Lehmann's and Ritz's bounds from two functions for a well between two plateaus

A particle on the line has H = −d²/dx² + V with V = 60 tanh⁴x + (1/4) tanh²x − 2 tanh x (ħ²/2m = 1). E₀ < E₁ < … are its levels. Enclose E₀ and E₁ with 2 × 2 matrices.

Bounds, including those on roots, are rounded outwards (lower ones down, upper ones up). Percentage gaps come from the rounded numbers as printed.

Put t = tanh x ∈ (−1, 1), so that t′ = 1 − t² and V = 60t⁴ + t²/4 − 2t, which tends to 249/4 on the left and 233/4 on the right.

Let E₂ mean the edge of the continuum if there is no third level. The Rosen–Morse potential V₀ = 42t² − 2t has levels eₙ = 42 − (6 − n)² − 1/(6 − n)² while 6 − n > 1, and a continuum from 40. Since
  V − V₀ + 22/3 = 60t⁴ − 167t²/4 + 22/3 = 60(t² − 167/480)² + 271/3840 ≥ 0
min–max gives E₂ ≥ 415/16 − 22/3 = 893/48 > 37/2.

Put K = H − 37/2, and take χ₁ = φ = (sech x)^(9/2) and χ₂ = tφ. Then Kχ₁ = (60t⁴ − 49t²/2 − 2t − 14)φ and Kχ₂ = (60t⁵ − 71t³/2 − 2t² − 3t)φ. Averaging over the normalized φ², (n + 9)⟨tⁿ⁺¹⟩ = n⟨tⁿ⁻¹⟩, so ⟨t⟩ = 0, ⟨t²⟩ = 1/10, ⟨t³⟩ = 0, ⟨t⁴⟩ = 1/40, ⟨t⁵⟩ = 0, ⟨t⁶⟩ = 1/112, ⟨t⁷⟩ = 0, ⟨t⁸⟩ = 1/256, ⟨t⁹⟩ = 0 and ⟨t¹⁰⟩ = 1/512. Then
  A₁₁ = (χ₁, Kχ₁) = ⟨60t⁴ − 49t²/2 − 2t − 14⟩ = 3/2 − 49/20 − 14 = −299/20
  A₁₂ = (χ₁, Kχ₂) = ⟨60t⁵ − 71t³/2 − 2t² − 3t⟩ = −1/5
  A₂₂ = (χ₂, Kχ₂) = ⟨60t⁶ − 71t⁴/2 − 2t³ − 3t²⟩ = 15/28 − 71/80 − 3/10 = −73/112
  B₁₁ = (Kχ₁, Kχ₁) = ⟨3600t⁸ − 2940t⁶ − 240t⁵ − 4319t⁴/4 + 98t³ + 690t² + 56t + 196⟩ = 225/16 − 105/4 − 4319/160 + 69 + 196 = 36131/160
  B₁₂ = (Kχ₁, Kχ₂) = ⟨3600t⁹ − 3600t⁷ − 240t⁶ − 601t⁵/4 + 120t⁴ + 1149t³/2 + 34t² + 42t⟩ = −15/7 + 3 + 17/5 = 149/35
  B₂₂ = (Kχ₂, Kχ₂) = ⟨3600t¹⁰ − 4260t⁸ − 240t⁷ + 3601t⁶/4 + 142t⁵ + 217t⁴ + 12t³ + 9t²⟩ = 225/32 − 1065/64 + 3601/448 + 217/40 + 9/10 = 1331/280
and the overlaps are S = [[1, 0], [0, 1/10]]. A is negative definite, with determinant 108687/11200.

Write E = 37/2 − s. Ritz's det(A + sS) = 0 is 1120s² − 24044s + 108687 = 0, with roots of at least 14.997 and 6.47. Lehmann's det(B + sA) = 0 is 2028824s² − 45273067s + 220632714 = 0, with roots of at most 15.125 and 7.191. The latter is Ritz's method for 1/K on the vectors Kχ, and gives lower bounds on E₀ and E₁, since K has no third negative level.

So 3.375 ≤ E₀ ≤ 3.503 and 11.309 ≤ E₁ ≤ 12.030, gaps of 1.5% and 8.6% of the numerical spacing. The uncertified numerical values are 3.4498 and 11.8514.